Testing the textbook uncertainty estimate for a Coulomb-plus-linear potential in five dimensions

(a) A particle in five dimensions has H = −∇² + V with V = r/4 − 2/r (ħ²/2m = 1). E₀ is its lowest energy with angular momentum ℓ = 1. The kinetic energy here is at least (49/4)/⟨r²⟩. Let C be the minimum over s > 0 of F = 49/(4s²) + V(s). Prove or refute the claim E₀ ≥ C.
(b) As in (a), with V = r/2 − 2/r.
(c) As in (a), with V = r − 2/r.

Bounds, including those on C, are rounded outwards (lower ones down, upper ones up). Gaps and percentages come from the rounded numbers as printed.

(a) Writing ψ = rYf(r), with Y a spherical harmonic, makes f a radial function in 7 dimensions, with ∇²f = f″ + 6f′/r and weight r⁶.

Jensen's inequality would settle it if V were convex in r², but r/4 and −2/r are concave in it. Here F = s/4 − 2/s + 49/(4s²), and
  s²(F − 253/200) = s³/4 − 253s²/200 − 2s + 49/4 = (s − 4)²(s/4 + 3/8) + (9/25)(s − 25/6)² ≥ 0
while F(4) = 1 − 1/2 + 49/64 = 81/64 < 1.2657. So C is at most that, and at least 253/200 = 1.265.

Take f = φ = r^(5/3) e^(−4r/3), so that f′/φ = 5/(3r) − 4/3. Averaging over the normalized φ², ⟨rⁿ⁺¹⟩/⟨rⁿ⟩ = (3n + 31)/8, so ⟨1/r²⟩ = 16/175, ⟨1/r⟩ = 2/7 and ⟨r⟩ = 31/8. Then
  kinetic = ⟨16/9 − 40/(9r) + 25/(9r²)⟩ = 16/9 − 80/63 + 16/63 = 16/21
  potential = ⟨r/4 − 2/r⟩ = 31/32 − 4/7 = 89/224
and E₀ ≤ 16/21 + 89/224 = 779/672 < 1.1593. That is less than C, so the claim is false.

A valid lower bound. For real W(r), integrating ‖f′ + Wf‖² by parts gives H = A†A + U, with A = d/dr + W and U = V + div W − W², where div W = W′ + 6W/r (it is enough to treat f that vanish near r = 0). As A†A ≥ 0, E₀ ≥ inf U, and a number lies under U if the difference can be written with no negative term. With W = a, U = r/4 − a² + (6a − 2)/r, and inf U is largest near a = 0.851. For W = 3/4,
  div W = 9/(2r) and W² = 9/16
  U = r/4 − 9/16 + 5/(2r)
  r(U − 1) = r²/4 − 25r/16 + 5/2 = (1/4)(r − 25/8)² + 15/256 ≥ 0
so E₀ ≥ 1.

So 1.0000 ≤ E₀ ≤ 1.1593, a gap of 21% of the kinetic energy (0.770). Numerically (uncertified) E₀ ≈ 1.15475. On the same scale the lower bound misses it by 20%, and the upper by 0.59%. C ≈ 1.26549 lies above the numerical E₀ by 14% of that scale.

(b) Jensen's inequality would settle it if V were convex in r², but r/2 and −2/r are concave in it. Here F = s/2 − 2/s + 49/(4s²), and
  s²(F − 13/6) = s³/2 − 13s²/6 − 2s + 49/4 = (s − 10/3)²(s/2 + 13/18) + (4/9)(s − 37/12)² ≥ 0
while F(7/2) = 7/4 − 4/7 + 1 = 61/28 < 2.179. So C is at most that, and at least 13/6 > 2.166.

The state f = e^(−a²r²/2) has ⟨rⁿ⁺²⟩/⟨rⁿ⟩ = (n + 7)/(2a²) and ⟨r⟩ = 16/(5√π·a), and kinetic energy 7a²/2. So ⟨H⟩ = 7a²/2 + 8/(5√π·a) − 32a/(15√π), which has a minimum near a = 0.570, and a = 3/5 gives E₀ ≤ 63/50 + 8/(3√π) − 32/(25√π) < 2.043. That is less than C, so the claim is false.

A valid lower bound. With W = a, U = r/2 − a² + (6a − 2)/r, and inf U is largest near a = 1.03. For W = 1,
  div W = 6/r and W² = 1
  U = r/2 − 1 + 4/r
  r(U − 31/17) = r²/2 − 48r/17 + 4 = (1/2)(r − 48/17)² + 4/289 ≥ 0
so E₀ ≥ 31/17 > 1.823.

So 1.823 ≤ E₀ ≤ 2.043, a gap of 19% of the kinetic energy (1.14). Numerically (uncertified) E₀ ≈ 2.0190. On the same scale the lower bound misses it by 17%, and the upper by 2.1%. C ≈ 2.1688 lies above the numerical E₀ by 13% of that scale.

(c) Jensen's inequality would settle it if V were convex in r², but r and −2/r are concave in it. Here F = s − 2/s + 49/(4s²), and
  s²(F − 29/8) = s³ − 29s²/8 − 2s + 49/4 = (s − 8/3)²(s + 41/24) + 11/108 ≥ 0
while F(8/3) = 8/3 − 3/4 + 441/256 = 2795/768 < 3.640. So C is at most that, and at least 29/8 = 3.625.

The state f = e^(−a²r²/2) has ⟨rⁿ⁺²⟩/⟨rⁿ⟩ = (n + 7)/(2a²) and ⟨r⟩ = 16/(5√π·a), and kinetic energy 7a²/2. So ⟨H⟩ = 7a²/2 + 16/(5√π·a) − 32a/(15√π), which has a minimum near a = 0.699, and a = 2/3 gives E₀ ≤ 14/9 + 24/(5√π) − 64/(45√π) < 3.462. That is less than C, so the claim is false.

A valid lower bound. With W = a, U = r − a² + (6a − 2)/r, and inf U is largest near a = 1.27. For W = 5/4,
  div W = 15/(2r) and W² = 25/16
  U = r − 25/16 + 11/(2r)
  r(U − 25/8) = r² − 75r/16 + 11/2 = (r − 75/32)² + 7/1024 ≥ 0
so E₀ ≥ 25/8 = 3.125.

So 3.125 ≤ E₀ ≤ 3.462, a gap of 20% of the kinetic energy (1.72). Numerically (uncertified) E₀ ≈ 3.4317. On the same scale the lower bound misses it by 18%, and the upper by 1.8%. C ≈ 3.6393 lies above the numerical E₀ by 12% of that scale.